The bottom of a frustrated band on an infinite orthogonal-dimer chain

The operator cᵢ† puts a particle on site i. H is the sum of h over all shifts of the site numbers by multiples of 4. Enclose the lowest one-particle energy E₀ for
  (a) h = (−2c₁†c₂ − 2c₁†c₃ + c₂†c₃ + 2c₂†c₄ + 2c₃†c₄ + c₄†c₅ + h.c.) − c₁†c₁ + c₂†c₂ + c₃†c₃
  (b) h = (c₁†c₂ + 2c₁†c₃ + c₂†c₃ + c₂†c₄ + 2c₃†c₄ + 2c₄†c₅ + h.c.) − c₁†c₁
  (c) h = (c₁†c₂ + c₁†c₃ + 2c₂†c₃ − c₂†c₄ − c₃†c₄ + 2c₄†c₅ + h.c.) − c₁†c₁ − c₂†c₂ − c₃†c₃ + c₄†c₄
  (d) h = (c₁†c₂ − c₁†c₃ − c₂†c₃ + 2c₂†c₄ − c₃†c₄ + 2c₄†c₅ + h.c.) + 2c₁†c₁ + 2c₂†c₂ − c₃†c₃

Bounds are rounded outwards (lower ones down, upper ones up). Percentages come from the rounded numbers as printed.

(a) For amplitudes that gain a phase z = exp(ik) per cell, H becomes
  [−1, −2, −2, z⁻¹]
  [−2, 1, 1, 2]
  [−2, 1, 1, 2]
  [z, 2, 2, 0]
Making every hopping negative can only lower E₀, as replacing ψ by |ψ| shows. The least ratio Hψ/ψ of any positive ψ is then a lower bound (Barta). With all hoppings negative and z = 1, (8, 6, 6, 7) goes to (−39, −30, −30, −32), so E₀ ≥ −5.

With the true signs, and x = cos k in [−1, 1], the leading minors of H + 4.2 are
  3.2
  12.64
  49.728
  −67.2x + 75.2976 ≥ 8.0976, least at x = 1
The last is never negative and the others are positive, so by Sylvester's criterion E₀ ≥ −4.2. But det(H + 4.1) = −65.6x + 56.7071 is −8.8929 at x = 1, so a level lies below −4.1.

Hence −4.2 ≤ E₀ ≤ −4.1, a gap of 2.3% of the upper bound's depth below the spectrum's mean (at 1/4). Numerically (uncertified) E₀ ≈ −4.1538, so the upper bound has 54% of the slack.

(b) Now H(z) is
  [−1, 1, 2, 2z⁻¹]
  [1, 0, 1, 1]
  [2, 1, 0, 2]
  [2z, 1, 2, 0]
With all hoppings negative and z = 1, (7, 4, 6, 6) goes to (−35, −19, −30, −30), so E₀ ≥ −5.

With the true signs, the leading minors of H + 4.5 are
  3.5
  14.75
  48.875
  74x + 78.1875 ≥ 4.1875, least at x = −1
So E₀ ≥ −4.5. But det(H + 4.4) = 72x + 60.8256 is −11.1744 at x = −1, so a level lies below −4.4.

Hence −4.5 ≤ E₀ ≤ −4.4, a gap of 2.4% of the upper bound's depth below the spectrum's mean (at −1/4). Numerically E₀ ≈ −4.4739, so the upper bound has 74% of the slack.

(c) Now H(z) is
  [−1, 1, 1, 2z⁻¹]
  [1, −1, 2, −1]
  [1, 2, −1, −1]
  [2z, −1, −1, 1]
With all hoppings negative and z = 1, (7, 7, 7, 5) goes to (−31, −33, −33, −23), so E₀ ≥ −33/7 ≥ −4.72.

With the true signs, the leading minors of H + 3.2 are
  2.2
  3.84
  1.448
  −1.6x + 1.8416 ≥ 0.2416, least at x = 1
So E₀ ≥ −3.2. But det(H + 3.1) = −0.8x + 0.6501 is −0.1499 at x = 1, so a level lies below −3.1.

Hence −3.2 ≤ E₀ ≤ −3.1, a gap of 3.8% of the upper bound's depth below the spectrum's mean (at −1/2). Numerically E₀ ≈ −3.1563, so the upper bound has 56% of the slack.

(d) Now H(z) is
  [2, 1, −1, 2z⁻¹]
  [1, 2, −1, 2]
  [−1, −1, −1, −1]
  [2z, 2, −1, 0]
With all hoppings negative and z = 1, (5, 5, 7, 8) goes to (−18, −18, −25, −27), so E₀ ≥ −18/5 = −3.6.

With the true signs, the leading minors of H + 2.8 are
  4.8
  22.04
  32.072
  21.6x + 21.8416 ≥ 0.2416, least at x = −1
So E₀ ≥ −2.8. But det(H + 2.7) = 20.4x + 14.6131 is −5.7869 at x = −1, so a level lies below −2.7.

Hence −2.8 ≤ E₀ ≤ −2.7, a gap of 2.9% of the upper bound's depth below the spectrum's mean (at 3/4). Numerically E₀ ≈ −2.7963, so the upper bound has 96% of the slack.